Closed-form bounds for a C₂₄H₁₈ hydrocarbon with four hexagons in the Hubbard model

The molecule is C₂₄H₁₈, with the SMILES C=Cc1cc2ccccc2c2cc(C=Cc3ccccc3)ccc12. Its 24 carbons, numbered in that order, have one π orbital each, and the 27 bonds are 1–2–…–21, 22–23–24, 3–24, 5–10, 11–24, 13–22 and 16–21. The Hamiltonian is H = −t Σ hᵢⱼ + U Σ nᵢ↑nᵢ↓, where hᵢⱼ = Σσ (c†ᵢσ cⱼσ + h.c.) hops along a bond. Here t = 1 and U = 2.4, so energies are in units of t.

We bracket E₀, the lowest energy of this finite lattice model with 24 π electrons, from the bond graph and its spectrum. Working figures are rounded, while bounds come from interval arithmetic.

Bounds are rounded outwards (lower ones down, upper ones up), and working figures to the nearest. Gaps and percentages come from the printed bounds, and a percentage after “at least” is rounded down.

The graph is bipartite, with the 12 atoms 1, 3, 5, 7, 9, 11, 13, 15, 17, 19, 21 and 23 on one sublattice and 12 on the other, so by Lieb's theorem the ground state has spin 0. Its adjacency matrix A has no zero eigenvalues, and the eigenvalues are ±x, where y = x² solves y¹² − 27y¹¹ + 314y¹⁰ − … + 100 = 0. So x = 2.4897, 2.1711, 2.0091, 1.8283, 1.4927, 1.3015, 1.2100, 1.0847, 1, 0.7726, 0.6111 and 0.4183. Dropping the repulsion gives E₀ ≥ −2Σx ≥ −32.779.

Langer and Mattis's bound splits H − 14.4 by spin, into two copies of Tσ + 0.6Σsᵢ(nᵢσ − ½), where Tσ is one spin's hopping and sᵢ = 2nᵢ,−σ − 1 = ±1 is conserved. With s the diagonal matrix of those signs, each is at least −½tr√(A² + 0.36 − 0.6(As + sA)). Changing sign on one sublattice reverses only the last term, so by concavity it can be dropped:
E₀ ≥ 14.4 − tr√(A² + 0.36) ≈ 14.4 − 2(2.5610 + 2.2525 + 2.0968 + 1.9242 + 1.6088 + 1.4331 + 1.3506 + 1.2396 + 1.1662 + 0.9782 + 0.8564 + 0.7314) = −21.9976, and the certified bound is E₀ ≥ −21.998.

Counting closed walks avoids the eigenvalues. From tr A² = 54, Jensen's inequality gives E₀ ≥ 14.4 − 24√(9/4 + 0.36) ≥ −24.374. The graph has 27 bonds, 37 two-bond paths, 51 three-bond paths, seven three-armed stars and four 6-cycles, so tr A⁴ = 2×27 + 4×37 = 202 and tr A⁶ = 2×27 + 12×37 + 6×51 + 12×7 + 12×4 = 936. The Gauss rule with these moments of y = x² has nodes at the roots of 483y² − 2889y + 2435, 1.0151 and 4.9662, with weights 16.4991 and 7.5009. It can only overestimate √(y + 0.36), whose fourth derivative is negative, so E₀ ≥ −22.259, which recovers 89% of the 2.376 that Jensen lost.

For upper bounds, let the two spins fill the negative levels of −A with opposite staggered potentials ±Δ. At Δ = 0.4, with ω = √(x² + Δ²), each eigenvalue ±x contributes −x²/ω to the hopping energy and Δ/ω to the total staggered moment.

x | eigenvalues | ω | x²/ω | Δ/ω
2.4897 | 2 | 2.5216 | 2.4582 | 0.1586
2.1711 | 2 | 2.2076 | 2.1352 | 0.1812
2.0091 | 2 | 2.0485 | 1.9705 | 0.1953
1.8283 | 2 | 1.8715 | 1.7861 | 0.2137
1.4927 | 2 | 1.5454 | 1.4418 | 0.2588
1.3015 | 2 | 1.3616 | 1.2441 | 0.2938
1.2100 | 2 | 1.2744 | 1.1489 | 0.3139
1.0847 | 2 | 1.1561 | 1.0177 | 0.3460
1.0000 | 2 | 1.0770 | 0.9285 | 0.3714
0.7726 | 2 | 0.8700 | 0.6861 | 0.4598
0.6111 | 2 | 0.7304 | 0.5113 | 0.5476
0.4183 | 2 | 0.5788 | 0.3023 | 0.6911

The hopping energy is −31.2614, and the moment per atom is m = 0.33593. Each atom's double occupancy is (1 − mᵢ²)/4, and uneven moments only lower the total, so this spin-density wave's repulsion is at most 14.4(1 − m²) ≈ 12.7750, and E₀ ≤ −18.486. A self-consistent unrestricted determinant reaches −18.539, with |n↑ − n↓| = 0.62 (1), 0.47 (15), 0.46 (4, 14), 0.45 (2), 0.40 (12), 0.36 (22, 23), 0.35 (6), 0.33 (3, 9, 17, 21), 0.32 (8, 19), 0.31 (7), 0.29 (18, 20), 0.28 (13, 24), 0.27 (10, 11) and 0.25 (5, 16) on the atoms in brackets.

The free determinant Φ can also be mixed with Σ(nᵢ↑ − ½)(nᵢ↓ − ½)Φ. Φ's bond orders pᵢⱼ = (sign A)ᵢⱼ run from 0.424 on 2–3 to 0.900 on 1–2. Before rounding, they have Σp⁴ = 4.578 over all pairs and Σp³ = 6.679 over bonds. By Wick's theorem the new state has norm² v = (24 + 2×4.578)/16 = 2.072, and lies (32.778 + 2×6.679)/(4v) = 5.567 above Φ. This two-state mixture has about −18.378 + 2.7835 − √(2.7835² + 5.76v), and gives E₀ ≤ −20.031.

With the two-state mixture, −21.998 ≤ E₀ ≤ −20.031, a gap of 9.8% of that state's binding energy from separate atoms. A matrix-product state of bond dimension 200 reaches −20.729, so at least 35% of that gap is on the upper side. The ground state is also a trial state at any other U′, with energy E₀ + (U′ − 2.4)D, where D = Σ⟨nᵢ↑nᵢ↓⟩. Langer and Mattis's bound is −27.472 at U′ = 1 and −16.564 at U′ = 4.5, so (−16.564 + 20.729)/2.1 ≤ D ≤ (−20.729 + 27.472)/1.4. The mean double occupancy D/24 therefore lies between 0.082 and 0.201.